Weighted clusters for the spin-1/2 Heisenberg model on the staggered dimer square lattice, J = (0.5, 0.3, 1)

Spins 1/2 sit on the infinite staggered dimer square lattice. Its 2D cell has two sites (A1, A2), and A2(−1,1) is A2 shifted by (−1,1) cells. Each cell's four bonds form three symmetry classes:
class 1, J₁ = 0.5: A1–A2 (making dimers)
class 2, J₂ = 0.3: A1–A2(−1,1) (making dimers)
class 3, J₃ = 1: A1–A2(−1,0), A1–A2(0,1) (making chains)
H = Σ J Sᵢ·Sⱼ counts each bond once, with ħ = 1. Bound the ground-state energy per site, e.

Bounds are rounded outwards (lower ones down, upper ones up). Unless stated otherwise, gaps and percentages come from the printed numbers.

Let c₁, c₂, c₃ be the means of ⟨S·S⟩ over each class. Then e = 0.25 c₁ + 0.15 c₂ + c₃. Adding angular momenta shows 2c₃ ≥ −1 on a two-arm star (A1, A2(−1,0), A2(0,1)), c₁ + 2c₃ ≥ −5/4 on a three-arm star (A1, A2, A2(−1,0), A2(0,1)) and c₂ + 2c₃ ≥ −5/4 on a three-arm star (A1, A2(−1,0), A2(0,1), A2(−1,1)). Multiplying by 0.1, 0.25 and 0.15 and summing gives e ≥ −0.6000.

Any state bounds e from above. These repeat a unit along the given cell vectors, perhaps with commuting or disjoint gates on top, so that interval arithmetic can evaluate them on the infinite lattice.
optimized unit | repeated by | e ≤
two unentangled spins | (1,0) (0,1) | −0.35 + 10⁻⁶
two spins with 4 commuting gates exp(−iθSᶻSᶻ), one a bond, in local axes | (1,0) (0,1) | −0.4751
one 16-site cluster | (2,−2) (1,3) | −0.4708
one 16-site cluster joined by four 4-site gates | (2,−2) (1,3) | −0.4926

For Anderson's cluster bound, spread one cell's total couplings, 0.5 for c₁, 0.3 for c₂ and 2 for c₃, over the matching terms in a cluster, to make an operator W. Averaged over its symmetry copies, ⟨W⟩ = 2e in the ground state, so e ≥ λ/2 for its lowest eigenvalue λ. The weights can be tuned, and other terms added with weights that cancel over equivalent places, since neither changes that average. These are six of 50 clusters tried with tuned weights, each the best trade-off of bound and simplicity in its size range, except IV, picked as a weaker contrast:
I, A1 with its four neighbours: A1, A2(−1,1), A2, A2(−1,0), A2(0,1)
II, A1 with its four neighbours and three further sites: A1, A2(−1,1), A2, A1(1,−1), A2(−1,0), A2(0,1), A1(1,1), A1(−1,−1)
III, A1 with its four neighbours and six further sites: A1, A2(−1,1), A2, A2(−1,0), A2(0,1), A1(−1,0), A1(0,1), A1(1,0), A1(0,−1), A1(1,1), A1(−1,−1)
IV, a class-1 bond with its six neighbours and four further sites: A1, A2, A1(1,−1), A2(−1,1), A1(1,0), A1(0,−1), A2(−1,0), A2(0,1), A1(−1,0), A1(0,1), A2(1,0), A2(0,−1)
V, A1 with its four neighbours and eight further sites: A1, A2(−1,1), A2, A2(−1,0), A2(0,1), A1(−1,0), A1(0,1), A1(1,0), A1(0,−1), A1(1,1), A1(−1,−1), A2(−2,0), A2(0,2)
VI, a class-2 bond with its six neighbours and eight further sites: A1, A2(−1,1), A2, A1(−1,1), A1(−1,0), A1(0,1), A2(−1,0), A2(0,1), A1(1,0), A1(0,−1), A2(−2,1), A2(−1,2), A1(1,1), A1(−1,−1), A2(−2,0), A2(0,2)

The table has certified lower bounds on e, with the number of free weights in brackets. The gap is from a row's best bound to the best trial state's energy, relative to that energy's magnitude, 0.4926.
cluster | sites | bonds by class | equal weights | tuned weights | added pair terms | added four-site terms | gap | seconds
I | 5 | 1+1+2 | −0.5646 | none free | −0.5633 (1) | none free | 14% | <0.1
II | 8 | 1+2+4 | −0.6433 | −0.5549 (2) | −0.5491 (5) | none free | 11% | 0.2
III | 11 | 3+3+8 | −0.5513 | −0.5310 (5) | −0.5226 (17) | −0.5217 (147) | 5.9% | 21
IV | 12 | 5+4+8 | −0.5937 | −0.5497 (3) | −0.5449 (7) | −0.5426 (33) | 10% | 2
V | 13 | 3+5+10 | −0.5551 | −0.5282 (7) | −0.5221 (27) | not run | 6.0% | 2
VI | 16 | 4+7+12 | −0.5510 | −0.5250 (5) | −0.5179 (17) | not run | 5.1% | 24
On VI, tuned weights close 45% of the gap from −0.5510 and added pair terms 12%. The 11 sites of III beat the 12 of IV by 0.0209.

Number the sites of V from 1 to 13. Each row's terms share its weight evenly.
for | terms | equal weight | mean in a ground state of that W | tuned weight
c₁ | 1–3 | 1/6 | −0.256 | 0.19
c₁ | 4–6, 5–7 | 1/3 | −0.267 | 0.31
c₂ | 1–2 | 0.06 | −0.302 | 0.16
c₂ | 4–9, 5–8 | 0.12 | −0.192 | 0.18
c₂ | 10–13, 11–12 | 0.12 | −0.361 | −0.04
c₃ | 1–4, 1–5 | 0.4 | −0.350 | 1.06
c₃ | 2–6, 2–7 | 0.4 | −0.375 | 0.25
c₃ | 3–8, 3–9 | 0.4 | −0.467 | 0.14
c₃ | 4–11, 5–10 | 0.4 | −0.518 | 0.45
c₃ | 6–12, 7–13 | 0.4 | −0.525 | 0.1
Equal weights let c₃ be −0.525 on 6–12 but −0.350 on the equivalent 1–4. Tuning gives these two terms the weights 0.050 and 0.53, and both means become −0.428 in a mixture of the tuned W's lowest states. For total Sᶻ = 1/2, 3/2, 5/2, 7/2, 9/2, W's lowest levels are −1.0563, −1.0476, −1.0238, −0.8871, −0.6742, and no other sector goes below the least of them. With these rounded weights, interval Cholesky factorization proves W ≥ −1.0563, so e ≥ −0.5282.

That optimum still tells apart operators that the lattice makes equivalent. Added terms equalize the sets (a), (b) and (c) in turn, each the best of up to four tried, using eleven of the 20 further free weights.
set | added terms | mean just before its turn | weight
(a) | S·S on 1–6, 1–7 | 0.179 | −0.184
(a) | S·S on 1–8, 1–9 | 0.183 | −0.154
(a) | S·S on 2–4, 2–5 | 0.192 | −0.026
(a) | S·S on 3–4, 3–5 | 0.193 | 0.053
(a) | S·S on 4–12, 5–13 | 0.191 | −0.008
(a) | S·S on 6–11, 7–10 | 0.205 | 0.156
(a) | S·S on 8–10, 9–11 | 0.223 | 0.163
(b) | S·S on 1–10, 1–11 | 0.206 | 0.008
(b) | S·S on 2–12, 2–13 | 0.226 | 0.081
(b) | S·S on 4–5 | 0.206 | −0.11
(b) | S·S on 6–7 | 0.217 | −0.006
(b) | S·S on 8–9 | 0.245 | 0.027
(c) | S·S on 2–8, 2–9 | −0.231 | 0.017
(c) | S·S on 8–13, 9–12 | −0.311 | −0.017
The ten earlier weights are now 0.173, 0.327, 0.093, 0.215, −0.008, 1.147, 0.164, 0.069, 0.537, 0.083. With this rounding, W ≥ −1.0450, so e ≥ −0.5225, a gain of 0.0057. With unrounded weights, the three steps bring 78%, 16% and 6% of the gain. The table's −0.5221 comes from a separate certificate, with all 27 free weights tuned to seven decimals.

The best lower bound is the table's entry for VI with added pair terms, whose certificate isn't printed. So −0.5179 ≤ e ≤ −0.4926, which is 0.1426 to 0.1679 below the unentangled state's −0.35. Quantum Monte Carlo on 968 sites at temperature 1/40 gives an uncertified −0.4984 ± 0.0001, 77% of the way from the lower bound to the upper.
uncertified mean | optimum of cluster VI | best trial state | difference × coefficient in e
c₁ | −0.2518 | −0.2338 | 0.0045
c₂ | −0.2191 | −0.2017 | 0.0026
c₃ | −0.4221 | −0.4040 | 0.0181
The last column adds up to 0.0252, which differs from cluster VI's gap of 0.0253 owing to rounding.

Retuning cluster V, without added terms, at other values of J₂ gives these bounds, beside its uncertified means:
J₂ | e ≥ | c₁ | c₂ | c₃
−0.3 | −0.4840 | −0.15 | −0.03 | −0.45
−0.1 | −0.4910 | −0.21 | −0.13 | −0.44
0.1 | −0.5070 | −0.24 | −0.19 | −0.44
0.5 | −0.5542 | −0.27 | −0.28 | −0.41
0.7 | −0.5848 | −0.28 | −0.33 | −0.40
1.1 | −0.6594 | −0.29 | −0.42 | −0.36
Used as a trial state at another J₂, the original ground state has energy e + (0.5 c₂)(J₂ − 0.3), which can't be below that row's bound. Since e ≤ −0.4926, J₂ = 1.1 gives c₂ ≥ (−0.6594 + 0.4926)/0.4 ≥ −0.417 and J₂ = −0.3 gives c₂ ≤ (−0.4840 + 0.4926)/(−0.3) ≤ −0.028.